Moment hierarchy for the spin-1/2 Heisenberg model on a bond-depleted body-centred cubic lattice, J = (1, 1, 1, 1)

Spins 1/2 sit on an infinite body-centred cubic lattice with 9/20 of its bonds removed. Its 3D cell has five sites (A1, A2, B1, B2, C), and B2(−1,0,0) is B2 shifted by (−1,0,0) cells. Each cell's eleven bonds form four symmetry classes:
class 1, J₁ = 1: A1–B2, A1–B2(−1,0,0), A1–B2(0,1,0), A2–B1, A2–B1(1,0,0), A2–B1(0,−1,0) (making sheets)
class 2, J₂ = 1: A1–C, A2–C(1,1,2) (making three-site paths)
class 3, J₃ = 1: A1–B1, A2–B2 (making dimers)
class 4, J₄ = 1: B1–B2(0,1,1) (making dimers)
H = Σ J Sᵢ·Sⱼ counts each bond once, with ħ = 1. Bound the ground-state energy per site, e.

Bounds and proved ranges are rounded outwards (lower ends down, upper ends up), and a tiny safety margin can shift even round values. Gaps and percentages come from the printed numbers.

Let c₁, c₂, c₃, c₄ be the means of ⟨S·S⟩ over each class. Then e = 1.2 c₁ + 0.4 c₂ + 0.4 c₃ + 0.2 c₄. Squares give a first bound. Their four-spin terms cancel by S×S = iS, and an unbonded pair is given its extreme S·S.
Let S be A1's spin, and L₁ the sum over B2, B2(−1,0,0), B2(0,1,0), L₂ the spin of C and L₃ the spin of B1. For U = −2.5 S − 0.3 L₁ − 0.5 L₂ − 0.3 L₃ + iS×(0.6 L₁ + L₂ + 0.6 L₃) and V = 1.2 + S·(0.6 L₁ + L₂ + 0.6 L₃),
  0 ≤ U†·U + V² = 6.1275 + 5.22 S·L₁ + 7.9 S·L₂ + 5.22 S·L₃ + 0.36 L₁² + 1.2 L₁·L₂ + 0.72 L₁·L₃ + L₂² + 1.2 L₂·L₃ + 0.36 L₃².
On average S·L₁ = 3c₁, S·L₂ = c₂, S·L₃ = c₃, L₁² ≤ 3.75, L₁·L₂ ≤ 0.75, L₁·L₃ ≤ 0.75, L₂² = 0.75, L₂·L₃ ≤ 0.25 and L₃² = 0.75, so 15.66 c₁ + 7.9 c₂ + 5.22 c₃ ≥ −10.2375.
Let S be B1's spin, and L₁ the sum over A2, A2(−1,0,0), A2(0,1,0), L₃ the spin of A1 and L₄ the spin of B2(0,1,1). For U = −2.5 S − 0.3 L₁ − 0.3 L₃ − 0.5 L₄ + iS×(0.6 L₁ + 0.6 L₃ + L₄) and V = 1.2 + S·(0.6 L₁ + 0.6 L₃ + L₄),
  0 ≤ U†·U + V² = 6.1275 + 5.22 S·L₁ + 5.22 S·L₃ + 7.9 S·L₄ + 0.36 L₁² + 0.72 L₁·L₃ + 1.2 L₁·L₄ + 0.36 L₃² + 1.2 L₃·L₄ + L₄².
On average S·L₁ = 3c₁, S·L₃ = c₃, S·L₄ = c₄, L₁² ≤ 3.75, L₁·L₃ ≤ 0.75, L₁·L₄ ≤ 0.75, L₃² = 0.75, L₃·L₄ ≤ 0.25 and L₄² = 0.75, so 15.66 c₁ + 5.22 c₃ + 7.9 c₄ ≥ −10.2375.
Multiplying by 0.05131 and 2/79 and adding gives e ≥ −0.78447 + R, with the remainder R = 0.00003 c₁ − 0.00535 c₂ + 0.00001 c₃ (rounded away from zero). Since c₁ ≥ −3/4, c₂ ≤ 1/4 and c₃ ≥ −3/4, R ≥ −0.00137. So e ≥ −0.7859.

Any state bounds e from above. These repeat a unit along the given cell vectors, perhaps with commuting or disjoint gates on top, so that interval arithmetic can evaluate them on the infinite lattice.
optimized unit | repeated by | e ≤
ten unentangled spins | (1,0,0) (0,1,2) (0,1,0) | −0.55 + 10⁻⁶
ten spins with 22 commuting gates exp(−iθSᶻSᶻ), one a bond, in local axes | (1,0,0) (0,1,2) (0,1,0) | −0.6818
one 15-site and one 5-site cluster | (1,2,0) (1,0,0) (0,1,2) | −0.6288
two 10-site clusters joined by two 4-site and four 3-site gates | (1,2,2) (1,2,0) (1,0,0) | −0.6732

The matrix ⟨P†Q⟩ over any list of operators is positive semidefinite in every state. A ground state averaged over symmetries keeps its energy, so entries can be equated under translations and 12 point operations, and many vanish or coincide by spin symmetries and time reversal. Optimizing over the remaining entries, or moments, is a semidefinite program, whose dual certificate is verified in interval arithmetic. Lists are centred on A1, B1 and C, with 1 included, and reach is the sum of an operator's sites' distances from the centre, in bonds. For example, with A1, B2, C as sites 0 to 2, the matrix's real part, summed over components, includes
P \ Q | S₀ | S₁ | S₂ | iS₀×S₁ | iS₀×S₂
S₀ | 3/4 | c₁ | c₂ | −c₁ | −c₂
S₁ | c₁ | 3/4 | ⟨S₁·S₂⟩ | c₁ | 0
S₂ | c₂ | ⟨S₁·S₂⟩ | 3/4 | 0 | c₂
iS₀×S₁ | −c₁ | c₁ | 0 | 3/8 − (1/2)c₁ | (1/2)⟨S₁·S₂⟩
iS₀×S₂ | −c₂ | 0 | c₂ | (1/2)⟨S₁·S₂⟩ | 3/8 − (1/2)c₂

rung | operators added (how many at each centre) | moments | e ≥ | relative gap to −0.6818 | uncertified c₁, c₂, c₃, c₄ | seconds
1 | Sᵢ to reach 1 (6+6+3) | 13 | −1.6501 | 142% | −0.75, −0.75, −0.75, −0.75 | <0.1
2 | Sᵢ to reach 3 (61+58+37) | 156 | −1.6501 | 142% | −0.75, −0.75, −0.75, −0.75 | 0.1
3 | Sᵢ·Sⱼ on bonds to reach 3 (22+25+10) | 227 | −1.0734 | 57% | −0.47, −0.53, −0.47, −0.53 | 0.2
4 | Sᵢ×Sⱼ on bonds to reach 3 (22+25+10) | 366 | −0.7440 | 9.1% | −0.32, −0.41, −0.33, −0.33 | 0.4
5 | rank-2 SᵢSⱼ on bonds to reach 3 (22+25+10) | 366 | −0.7440 | 9.1% | −0.32, −0.41, −0.33, −0.33 | 0.5
6 | products of spins two steps apart to reach 2 (72+81+27) | 859 | −0.7248 | 6.3% | −0.31, −0.40, −0.32, −0.35 | 1
7 | three-spin products to reach 2 (40+40+4) | 1074 | −0.7245 | 6.3% | −0.31, −0.40, −0.32, −0.34 | 2
8 | Sᵢ to reach 4 (129+132+99); Sᵢ×Sⱼ on bonds to reach 5 (75+78+42); three-spin products to reach 4 (120+132+36) | 4430 | −0.7161 | 5.0% | −0.31, −0.39, −0.32, −0.33 | 57
Rank 2 is the symmetric traceless part of the tensor product, and pairs two steps apart get all three products. Three-spin products live on connected triples, as Sᵢ(Sⱼ·Sₖ) and Sᵢ·(Sⱼ×Sₖ). The levels of a two-arm star require 2c₂ ≥ −1, but rungs 1, 2 and 3 have −1.50, −1.50 and −1.06. Rung 4 has −0.82.

Starting from rung 7's −0.7245, each group of operators is either dropped or extended by one shell, and the extensions' gains were used to choose rung 8:
operators | e ≥ if dropped | next reach (how many) | moments | e ≥ if extended
Sᵢ | −0.7465 | 4 (129+132+99) | 2122 | −0.7220
Sᵢ·Sⱼ on bonds | −0.7247 | 5 (75+78+42) | 1633 | −0.7244
Sᵢ×Sⱼ on bonds | −0.7393 | 5 (75+78+42) | 2169 | −0.7213
rank-2 SᵢSⱼ on bonds | −0.7245 | 5 (75+78+42) | 2728 | −0.7245
products of spins two steps apart | −0.7371 | not run | – | –
three-spin products | −0.7248 | 3 (108+120+36) | 1618 | −0.7222
Dropping Sᵢ costs most, 0.022 or 52% of that rung's gap. Of the extensions that were run, that of Sᵢ×Sⱼ on bonds gains most, 0.0032 or 7.5% of that rung's gap. Adding Sᵢ·Sⱼ on bonds gained 0.5767 at first, but only 0.0002 of that is lost by dropping them now.

Rung 8 raises the −0.7859 worked out above to −0.7161, with a separate certificate that isn't printed. So −0.7161 ≤ e ≤ −0.6818, which is 0.1318 to 0.1661 below the unentangled state's −0.55. Quantum Monte Carlo on 1080 sites at temperature 1/40 gives an uncertified −0.6960 ± 0.0001, 59% of the way from the lower bound to the upper. Minimizing and maximizing a mean under rung 7 and e ≤ −0.6818 bounds it too.
symmetry-averaged mean | rung 8, uncertified | best trial state | proved range
c₁ | −0.305 | −0.296 | −0.365 to −0.208
c₂ | −0.393 | −0.367 | −0.494 to −0.212
c₃ | −0.315 | −0.296 | not run
c₄ | −0.331 | −0.308 | −0.541 to −0.056
S·S on A1–B1(0,0,−1) (2 steps) | 0.191 | not run | −0.018 to 0.244
S·S on A1–A2 (2 steps) | 0.199 | not run | 0.034 to 0.247
S·S on A1–A2(0,0,−1) (3 steps) | −0.177 | not run | −0.320 to 0.108
S·S on A1–A1(0,0,1) (3 steps) | −0.169 | not run | not run
S·S on A1–C(0,0,1) (4 steps) | 0.190 | not run | not run

At other values of the spin S, rung 7 and a state with commuting gates, its repeating unit and angles chosen afresh for each row, give these bounds, beside the rung's uncertified means, all divided by S²:
S | e/S² ≥ | e/S² ≤ | relative gap | c₁ | c₂ | c₃ | c₄ | S·S on A1–B1(0,0,−1)
1 | −2.5281 | −2.4504 | 3.2% | −1.12 | −1.27 | −1.13 | −1.16 | 0.89
3/2 | −2.4136 | −2.3640 | 2.1% | −1.08 | −1.17 | −1.09 | −1.10 | 0.93
2 | −2.3582 | −2.3219 | 1.6% | −1.06 | −1.12 | −1.06 | −1.07 | 0.94
5/2 | −2.3256 | −2.2970 | 1.2% | −1.05 | −1.10 | −1.05 | −1.06 | 0.96
3 | −2.3041 | −2.2805 | 1.0% | −1.04 | −1.08 | −1.04 | −1.05 | 0.96